Ising model on the maple-leaf lattice, with J₁, J₁′, J₁″ and Y

The infinite maple-leaf lattice consists of the integer points (x, y) with x + 3y not divisible by 7, with metric R² = x² + xy + y². Each site has a spin σ = ±1, and H = Σ J σᵢσⱼ + Σ Y σᵢσⱼσₖσₗ, counting each pair once, with couplings labelled by symmetry class. Y acts on every image of the rhombus (1,0), (2,0), (0,1), (1,1) (1 per site).

class | R² | example | pairs per site
1 | 1 | (1,0) to (2,0) | 1
1′ | 1 | (1,0) to (0,1) | 1
1″ | 1 | (0,1) to (1,1) | 1/2

Bound the ground-state energy per site, E₀, for (J₁, J₁′, J₁″, Y) = (3, 1, 1, 1), (3, 1, 1, −1), (3, −3, −1, 1) and (−3, 1, 1, −1).

With spatial averages C = ⟨σᵢσⱼ⟩ and U = ⟨σᵢσⱼσₖσₗ⟩, the energy per site is E = J₁C₁ + J₁′C₁′ + (1/2)J₁″C₁″ + YU. An inequality that holds in every state of a small cluster can be averaged over all the cluster's symmetry images. That makes it a linear constraint on these moments in any configuration, periodic or not. Below, a, b, c, … are the values on a cluster's sites, in order, and brackets give the classes of their pairs. Each step adds a constraint that the last optimum violates, and minimizes E again. The steps were picked from a wider search, with the final certificate known.

For (3, 1, 1, 1), E = 3C₁ + C₁′ + (1/2)C₁″ + U. Term by term, E ≥ −11/2 at the moments (C₁, C₁′, C₁″, U) = (−1, −1, −1, −1).
On the equilateral triangle a (1,0), b (2,0), c (1,1) [all pairs in class 1], ⟨(a+b+c)²⟩ = 3 + 6C₁ ≥ 1, as the sum is odd, so L₁ = 1 + 3C₁ ≥ 0. It was −2 at the last optimum; now linear programming gives E ≥ −7/2 at (−1/3, −1, −1, −1).
On the equilateral triangle a (1,0), b (0,1), c (1,1) [ac in class 1; ab in 1′; bc in 1″], (a+b+c)² ≥ 1 gives L₂ = 1 + C₁ + C₁′ + C₁″ ≥ 0. It was −4/3; now E ≥ −17/6 at (−1/3, −1, 1/3, −1).
On the rhombus a (1,0), b (2,0), c (0,1), d (1,1), add these lines, whose means follow the arrows:
  bd → C₁
  ac → C₁′
  abcd → U
Over 2⁴ states the least sum is −1, so L₃ = 1 + C₁ + C₁′ + U ≥ 0. It was −4/3; now E ≥ −13/6 at (−1/3, 1/3, −1, −1).
On the sites of L₃, add:
  ab → C₁
  cd → C₁″
  abcd → U
Over 2⁴ states the least sum is −1, so L₄ = 1 + C₁ + C₁″ + U ≥ 0. It was −4/3; now E ≥ −11/6 at (−1/3, −1/3, −1/3, −1/3).
The certificate is E + 11/6 = (7/12)L₁ + (1/4)L₂ + (3/4)L₃ + (1/4)L₄, in which no term is negative. From above, a search of periodic cells suggests σ = −1 only where 2x − y ≡ 1, 4, 5, 9, 10, 13 mod 14 (12-site cell). Per cell 8 of 12, 8 of 12 and 4 of 6 pairs are antiparallel, which matches the optimum, so E₀ = −11/6.
Relative to the ordering energy (a uniformly random configuration’s energy minus this one’s), 11/6, the gap went 200%, 91%, 55%, 18%, 0, and dropping one constraint reopens it to 64% (L₁), 18% (L₂), 55% (L₃) or 18% (L₄). For general couplings the multipliers are (4J₁ − 2J₁′ − J₁″ − 2Y)/12 on L₁, (2J₁′ + J₁″ − 2Y)/4 on L₂, (2J₁′ − J₁″ + 2Y)/4 on L₃ and (J₁″ + 2Y − 2J₁′)/4 on L₄. Varying J₁′ alone, the proof holds for 1/2 ≤ J₁′ ≤ 3/2. Below 1/2 the structure is beaten by σ = −1 only where 2x − y ≡ 1, 6, 9, 10, 11, 12 mod 14 (12-site cell), with moments (−1/3, 1/3, 1/3, −1). Above 3/2 it is beaten by σ = −1 only where 2x − y ≡ 1, 2, 5, 6, 10, 11 mod 14 (12-site cell), with moments (−1/3, −1, 1/3, 1/3).

For (3, 1, 1, −1), E = 3C₁ + C₁′ + (1/2)C₁″ − U. With L₁ to L₄, E ≥ −17/6 at (−1/3, −1, 1/3, 1).
On the sites of L₃, add:
  ab → C₁
  −cd → −C₁″
  −abcd → −U
Over 2⁴ states the least sum is −1, so L₅ = 1 + C₁ − C₁″ − U ≥ 0. It was −2/3; now E ≥ −5/2 at (−1/3, −1/3, −1/3, 1).
The certificate is E + 5/2 = (1/2)L₁ + L₂ + (1/2)L₅ + (1/2)(1 − U). Take σ = −1 only where y ≡ 0 mod 2 (12-site cell). Per cell 8 of 12, 8 of 12 and 4 of 6 pairs are antiparallel, which matches the optimum, so E₀ = −5/2.
Relative to the ordering energy, 5/2, the gap went 13%, 0, and dropping one constraint reopens it to 40% (L₁), 40% (L₂) or 13% (L₅). The simpler choice of σ = −1 only where 2x − y ≡ 4, 5, 6 mod 7 (6-site cell) has moments (−1/3, 1/3, −1, 1/3), so the certificate's nonzero terms are L₅ = 4/3 and 1 − U = 2/3, and it lies (1/2)·(4/3) + (1/2)·(2/3) = 1 above the lower bound.

For (3, −3, −1, 1), E = 3C₁ − 3C₁′ − (1/2)C₁″ + U. With L₁ to L₅, E ≥ −11/2 at (−1/3, 1, 1, −1).
On the sites of L₂, (a−b+c)² ≥ 1 gives L₆ = 1 + C₁ − C₁′ − C₁″ ≥ 0. It was −4/3; now E ≥ −25/6 at (−1/3, 1, −1/3, −1/3).
The certificate is E + 25/6 = (1/6)L₁ + L₄ + (3/2)L₆ + (3/2)(1 − C₁′). Take σ = −1 only where 2x − y ≡ 1, 2, 3, 11, 12, 13 mod 14 (12-site cell). Per cell 8 of 12, 0 of 12 and 4 of 6 pairs are antiparallel, which matches the optimum, so E₀ = −25/6.
Relative to the ordering energy, 25/6, the gap went 32%, 0, and dropping one constraint reopens it to 8.0% (L₁), 16% (L₄) or 32% (L₆). As U = −1/3 − (2/3)L₁ + L₄ + L₆ − (1 − C₁′), any configuration within ε of E₀ has −1/3 − 4ε ≤ U ≤ −1/3 + ε.

For (−3, 1, 1, −1), E = −3C₁ + C₁′ + (1/2)C₁″ − U. With L₁ to L₆, E ≥ −11/2 at (1, −1, −1, 1).
On the sites of L₃, add:
  −ab → −C₁
  cd → C₁″
  −abcd → −U
Over 2⁴ states the least sum is −1, so L₇ = 1 − C₁ + C₁″ − U ≥ 0. It was −2; now E ≥ −9/2 at (1, −1, 1, 1).
On the sites of L₂, (a+b−c)² ≥ 1 gives L₈ = 1 − C₁ + C₁′ − C₁″ ≥ 0. It was −2; now E ≥ −7/2 at (1, −1, −1, −1).
The certificate is E + 7/2 = L₇ + (1/2)L₈ + (3/2)(1 − C₁) + (1/2)(1 + C₁′). Take σ = −1 only where 2x − y ≡ 1, 2, 4 mod 7 (6-site cell). Per cell 0 of 6, 6 of 6 and 3 of 3 pairs are antiparallel, which matches the optimum, so E₀ = −7/2.
Relative to the ordering energy, 7/2, the gap went 57%, 29%, 0, and dropping one constraint reopens it to 57% (L₇) or 29% (L₈). For general couplings the multipliers are −Y on L₇, (−J₁″ − 2Y)/2 on L₈, (J₁″ + 4Y − 2J₁)/2 on (1 − C₁) and (2J₁′ + J₁″ + 2Y)/2 on (1 + C₁′). Varying Y alone, the proof holds for −3/2 ≤ Y ≤ −1/2. Below −3/2 the structure is beaten by σ = +1 everywhere, with moments (1, 1, 1, 1).

The searches whose results were kept took 0.3 s.